Anisotropic chiral two-photon Rabi model: which of two sectors lies lower

A doublet (σz = ±1, σ₊ = σ₋† = |↑⟩⟨↓|) couples to untruncated oscillators a and b. In units of a's quantum,
H = a†a + b†b + 0.25σz + 0.4(a²σ₊ + a†²σ₋) + 0.6(b†²σ₊ + b²σ₋).
E₁ is the lowest energy among the states that H connects to |0,0,↓⟩ (no quanta in a, none in b), and E₂ the same for |0,1,↓⟩. Enclose E₂ − E₁.

Bounds are rounded outwards (lower ones down, upper ones up), and pivots are rounded down. Gaps come from the printed numbers.

First sector. a²σ₊ annihilates |0,0,↓⟩, and b†²σ₊ and a†²σ₋ alternately generate |0,0,↓⟩, |0,2,↑⟩, |2,2,↓⟩, |2,4,↑⟩, |4,4,↓⟩, …. In this chain d(n) = ⟨n|H|n⟩ and β(n) = ⟨n−1|H|n⟩², counting sites from 0.
|2j,2j,↓⟩: d(2j) = 2j + 2j − 0.25 = 4j − 0.25, β(2j) = 0.16(2j)(2j−1).
|2j,2j+2,↑⟩: d(2j+1) = 2j + (2j+2) + 0.25 = 4j + 2.25, β(2j+1) = 0.36(2j+2)(2j+1).
Thus d = −0.25, 2.25, 3.75, 6.25, 7.75, 10.25, 11.75, 14.25, … and β = 0, 0.72, 0.32, 4.32, 1.92, 10.8, 4.8, 20.16, ….

Second sector. a²σ₊ annihilates |0,1,↓⟩, and b†²σ₊ and a†²σ₋ alternately generate |0,1,↓⟩, |0,3,↑⟩, |2,3,↓⟩, |2,5,↑⟩, |4,5,↓⟩, ….
|2j,2j+1,↓⟩: d(2j) = 2j + (2j+1) − 0.25 = 4j + 0.75, β(2j) = 0.16(2j)(2j−1).
|2j,2j+3,↑⟩: d(2j+1) = 2j + (2j+3) + 0.25 = 4j + 3.25, β(2j+1) = 0.36(2j+3)(2j+2).
Thus d = 0.75, 3.25, 4.75, 7.25, 8.75, 11.25, 12.75, 15.25, … and β = 0, 2.16, 0.32, 7.2, 1.92, 15.12, 4.8, 25.92, ….

In the first sector, ψ = (50, −16, 2, −1) has Σψ² = 2761 and Σdψ² = −625 + 576 + 15 + 6.25 = −27.75, and the links subtract 2(800√0.72 + 32√0.32 + 2√4.32) ≥ 1402.1, so ⟨H⟩ ≤ (−27.75 − 1402.1)/2761 ≤ −0.517. For any weight q > 0, a link can lower the energy by at most qψ(n)² + (β/q)ψ(n−1)², by a completed square. So H ≥ diag R, with R(n) = d(n) − q(n) − β(n+1)/q(n+1) and q(0) = 0. In the second sector, q(2j) = 1.25(2j) and q(2j+1) = 1.25(2j+3) give
R(2j) = 4j + 0.75 − 1.25(2j) − 0.288(2j+2) = 0.924j + 0.174,
R(2j+1) = 4j + 3.25 − 1.25(2j+3) − 0.128(2j+1) = 1.244j − 0.628.
Beyond site 3, R(n) ≥ R(5) = 1.86 ≥ x = 0.054, so there the pivots of H − x, eliminated inwards by p(n) = d(n) − x − β(n+1)/p(n+1), are at least q(n). From q(4) = 5, rounding down:
p(3): 7.196 − 1.92/5 → 6.812
p(2): 4.696 − 7.2/6.812 → 3.639
p(1): 3.196 − 0.32/3.639 → 3.108
p(0): 0.696 − 2.16/3.108 → 0.001
All are positive, so E₂ ≥ 0.054 > −0.517 ≥ E₁.

Conversely, for E₂, ψ = (50, −24, 4, −1) has Σψ² = 3093 and Σdψ² = 1875 + 1872 + 76 + 7.25 = 3830.25, and the links subtract 2(1200√2.16 + 96√0.32 + 4√7.2) ≥ 3657.3, so ⟨H⟩ ≤ (3830.25 − 3657.3)/3093 ≤ 0.056. For E₁, q(2j) = 1.6(2j) and q(2j+1) = 1.6(2j+2) give
R(2j) = 4j − 0.25 − 1.6(2j) − 0.225(2j+1) = 0.35j − 0.475,
R(2j+1) = 4j + 2.25 − 1.6(2j+2) − 0.1(2j+1) = 0.6j − 1.05.
Beyond site 3, R(n) ≥ R(5) = 0.15 ≥ x = −0.52, and from q(4) = 6.4:
p(3): 6.77 − 1.92/6.4 → 6.47
p(2): 4.27 − 4.32/6.47 → 3.602
p(1): 2.77 − 0.32/3.602 → 2.681
p(0): 0.27 − 0.72/2.681 → 0.001
Hence 0.571 ≤ E₂ − E₁ ≤ 0.056 + 0.52 = 0.576.

With more digits, and the two gaps' sum relative to the splitting of about 0.574:
last site kept | E₁ | E₂ | both gaps/splitting | decided | time
1 | [−0.5197, −0.5107] | [0.047, 0.071] | 0.057 | yes | 7 ms
2 | [−0.5187, −0.5174] | [0.0544, 0.0585] | 0.0094 | yes | 7 ms
3 | [−0.518676, −0.518610] | [0.05484, 0.05509] | 5.5e-4 | yes | 6 ms
4 | [−0.5186688, −0.5186604] | [0.054913, 0.054949] | 7.7e-5 | yes | 7 ms
So 0.573573 ≤ E₂ − E₁ ≤ 0.573618 from the last row, against 1 without the coupling. The last row's upper states have ⟨a†a⟩ ≈ 0.00495, ⟨b†b⟩ ≈ 0.187 and ⟨σz⟩ ≈ −0.818, against ⟨a†a⟩ ≈ 0.0100, ⟨b†b⟩ ≈ 1.38 and ⟨σz⟩ ≈ −0.635 (uncertified).

With the couplings scaled by λ:
λ | E₂ − E₁
0.25 | [0.964, 0.965]
0.5 | [0.869, 0.870]
0.75 | [0.732, 0.733]
1 | [0.573, 0.574]
1.25 | [0.402, 0.403]
1.5 | [0.225, 0.226]